The second electron miniband of a GaAs/AlGaAs superlattice with four layers in 23.5 nm

At zero in-plane momentum, an electron's envelope u(z) has H = −(d/dz) p (d/dz) + V, with p = (38.1/m) meV nm² for a relative mass m. These model layers repeat without end:

layer | material | d (nm) | V (meV) | m
1 | Al0.2Ga0.8As | 3.5 | 165 | 0.084
2 | GaAs | 10 | 0 | 0.067
3 | Al0.3Ga0.7As | 2 | 250 | 0.092
4 | GaAs | 8 | 0 | 0.067

Enclose miniband 2 for all Bloch vectors, in meV.

All bounds are rounded outwards (lower ones down, upper ones up). Widths, gaps and percentages come from the printed bounds.

A free (Neumann) cut lets u jump, so it can only lower the levels. A hard (Dirichlet) one forces u = 0, and can only raise them. Neither leaves any dependence on the Bloch vector. Cutting all four interfaces leaves boxes with levels V + p(jπ/d)², from j = 0 if free and j = 1 if hard. Here p ≈ 453.6, 568.7, 414, 568.7 and pπ²/d² ≈ 365, 56.1, 1022, 87.7. Rounded outwards, the free levels start 0, 0, 56 and the hard ones 57, 88, 225.

Cutting through the middles of layers 1 and 3 leaves two wells.

between layers | lowest free levels ≥ | lowest hard levels ≤
1 and 3 | 23.8, 95.5 | 34.5, 138.3
3 and 1 | 31.5, 126.2 | 48.5, 195.0

Sorted, these put miniband 2 in [31.5, 48.5] and miniband 3 above 95.5, which proves a gap between them.

Each level is certified by a count. A layer's solution with end values u and w gives ⟨H − E⟩ = a(u² + w²) − 2buw, where q = √(|E − V|/p), a = pq cot qd and b = pq/sin qd (hyperbolic if E < V). Adding these forms gives an exact Schur complement, a cyclic matrix in which neighbouring interfaces couple by −b (the last by +b if u is antiperiodic). So the levels below E number Σ ⌊qd/π⌋, over layers with E > V, plus that matrix's negative pivots (Wittrick–Williams).

By Floquet theory the bottom of miniband 2 is the second antiperiodic level. At E = 38.4, with p and q unrounded in the later columns:

layer | E − V | q | qd | a | b
1 | −126.6 | 0.5283 | 1.849 | 251.80 | 77.34
2 | 38.4 | 0.2599 | 2.599 | −244.86 | 285.99
3 | −211.6 | 0.7148 | 1.430 | 332.02 | 150.35
4 | 38.4 | 0.2599 | 2.079 | −82.29 | 169.14

From the interface before layer 1, the diagonal is 169.51, 6.94, 87.16, 249.73 and the corner entry 169.14. These rounded entries have pivots 170, −28.3, 2972, 0.75, of the same signs as the exact ones, so the count is 0 + 1 = 1 and the bottom is above 38.4.

The top of miniband 2 is the second periodic level. At E = 43:

layer | E − V | q | qd | a | b
1 | −122 | 0.5186 | 1.815 | 248.05 | 78.68
2 | 43 | 0.2750 | 2.750 | −378.54 | 409.57
3 | −207 | 0.7070 | 1.414 | 329.59 | 151.34
4 | 43 | 0.2750 | 2.200 | −113.79 | 193.39

From the interface before layer 1, the diagonal is 134.26, −130.49, −48.95, 215.80 and the corner entry −193.39. These rounded entries have pivots 134, −177, 901, −3.8, of the same signs as the exact ones, so the count is 0 + 2 = 2 and the top is below 43.

Bisecting on the same count gives the levels for each choice of cut:

cut at | bottom ≥ | top ≤ | excess over the last row's width | time
every interface | 0 | 88 | 1856% | –
every barrier | 31.5 | 48.5 | 278% | 0.2 s
middle of layer 1 only | 36.71 | 44.08 | 64% | 53 ms on average
middle of layer 2 only | 28.5 | 103.3 | 1562% | –
middle of layer 3 only | 34.95 | 44.85 | 120% | –
middle of layer 4 only | 37.4 | 104.8 | 1398% | –
no cut | 38.42 | 42.92 | – | 56 ms

The free cut in layer 3 loses about 3.5 at the bottom. Adding γu² just after it and subtracting γu² just before it changes nothing in the uncut crystal, but makes the bound 37.63 at γ = 130, 38.42 at γ = 250 and 35.47 at γ = 500 meV nm. These γ are chosen from the uncut crystal's edge state, as about half, once and twice its p(du/dz)/u ≈ 252 there.

With no cut, the bottom is also at most 38.43 and the top at least 42.91, so the width lies in [4.48, 4.50]. Miniband 1 ends in [28.48, 28.49], so the gap below lies in [9.93, 9.95]. Miniband 3 starts in [104.79, 104.80], so the gap above lies in [61.87, 61.89].